One- and two-photon Jaynes–Cummings model with a Stark term: fourth level of a sector

A doublet (σz = ±1, σ₊ = σ₋† = |↑⟩⟨↓|) couples to an untruncated oscillator a. In units of a's quantum,
H = a†a + 1.5σz − 0.25σz a†a + 0.4(a²σ₊ + a†²σ₋) + 0.2(aσ₊ + a†σ₋).
Enclose the fourth-lowest eigenvalue E among the states that H connects to |1,↓⟩ (one quantum).

Bounds are rounded outwards (lower ones down, upper ones up). Gaps come from the printed numbers.

a²σ₊ annihilates |1,↓⟩, and aσ₊ and a†²σ₋ alternately generate |1,↓⟩, |0,↑⟩, |2,↓⟩, |1,↑⟩, |3,↓⟩, …. In this chain d(n) = ⟨n|H|n⟩ and β(n) = ⟨n−1|H|n⟩², counting sites from 0.
|j+1,↓⟩: d(2j) = (j+1) − 1.5 + 0.25(j+1) = 1.25j − 0.25, β(2j) = 0.16j(j+1).
|j,↑⟩: d(2j+1) = j + 1.5 − 0.25j = 0.75j + 1.5, β(2j+1) = 0.04(j+1).
Thus d = −0.25, 1.5, 1, 2.25, 2.25, 3, 3.5, 3.75, … and β = 0, 0.04, 0.32, 0.08, 0.96, 0.12, 1.92, 0.16, ….

For any weight q > 0, a link can lower the energy by at most qψ(n)² + (β/q)ψ(n−1)², by a completed square. So H ≥ diag R, with R(n) = d(n) − q(n) − β(n+1)/q(n+1) and q(0) = 0. For the tail, q(2j) = 0.5(j+1) and q(2j+1) = 0.16(j+1) give, for n ≥ 1,
R(2j) = 1.25j − 0.25 − 0.5(j+1) − 0.25 = 0.75j − 1,
R(2j+1) = 0.75j + 1.5 − 0.16(j+1) − 0.32(j+1) = 0.27j + 1.02.
Beyond site 10, R(n) ≥ R(11) = 2.37 ≥ x = 1.782, so there the pivots of H − x, eliminated inwards by p(n) = d(n) − x − β(n+1)/p(n+1), are at least q(n). From q(11) = 0.96, rounding down:
p(10): 4.218 − 0.24/0.96 → 3.968
p(9): 2.718 − 4.8/3.968 → 1.508
p(8): 2.968 − 0.2/1.508 → 2.835
p(7): 1.968 − 3.2/2.835 → 0.839
p(6): 1.718 − 0.16/0.839 → 1.527
p(5): 1.218 − 1.92/1.527 → −0.04
p(4): 0.468 + 0.12/0.04 → 3.468
p(3): 0.468 − 0.96/3.468 → 0.191
p(2): −0.782 − 0.08/0.191 → −1.201
p(1): −0.282 + 0.32/1.201 → −0.016
p(0): −2.032 + 0.04/0.016 → 0.468
With three negative pivots, Sylvester's law of inertia allows at most three levels below x, so E ≥ 1.782.

Cutting the chain after site 10 can only raise each level (Ritz). At x = 1.784, rounding up:
p(10): 4.216 → 4.216
p(9): 2.716 − 4.8/4.216 → 1.578
p(8): 2.966 − 0.2/1.578 → 2.84
p(7): 1.966 − 3.2/2.84 → 0.84
p(6): 1.716 − 0.16/0.84 → 1.526
p(5): 1.216 − 1.92/1.526 → −0.042
p(4): 0.466 + 0.12/0.042 → 3.324
p(3): 0.466 − 0.96/3.324 → 0.178
p(2): −0.784 − 0.08/0.178 → −1.233
p(1): −0.284 + 0.32/1.233 → −0.024
p(0): −2.034 + 0.04/0.024 → −0.367
Four are negative, so E < 1.784.

Likewise, with more digits and enough sites to converge, for levels 1 to 5:
level | uncoupled | lower | upper
1 | −0.25 | −0.2764 | −0.2763
2 | 1 | 0.5900 | 0.5901
3 | 1.5 | 1.2284 | 1.2285
4 | 2.25 | 1.7829 | 1.7830
5 | 2.25 | 1.9058 | 1.9059
Levels 4 and 5 stay at least 0.122 apart.

Levels 3 to 5 have the mean spacing D ≈ 0.339. Each row is a separate certificate, whose pivots keep more digits than the worked ones.
last site kept | lower (pivots) | upper (chain cut there) | gap/D | time
3 | 0.50 (tail) | 2.34 | 5.4 | 3 ms
4 | 1.25 (tail) | 1.90 | 1.9 | 3 ms
6 | 1.761 | 1.838 | 0.23 | 3 ms
9 | 1.7815 | 1.7845 | 0.0088 | 5 ms
11 | 1.782956 | 1.783013 | 1.7e-4 | 4 ms
14 | 1.782987461 | 1.782987475 | 4.1e-8 | 4 ms
(tail): set by the least R further out.

The uncertified eigenvector's largest weights are 37% on |2,↑⟩, 31% on |4,↓⟩ and 12% on |0,↑⟩, with ⟨a†a⟩ ≈ 2.47 and ⟨σz⟩ ≈ 0.262.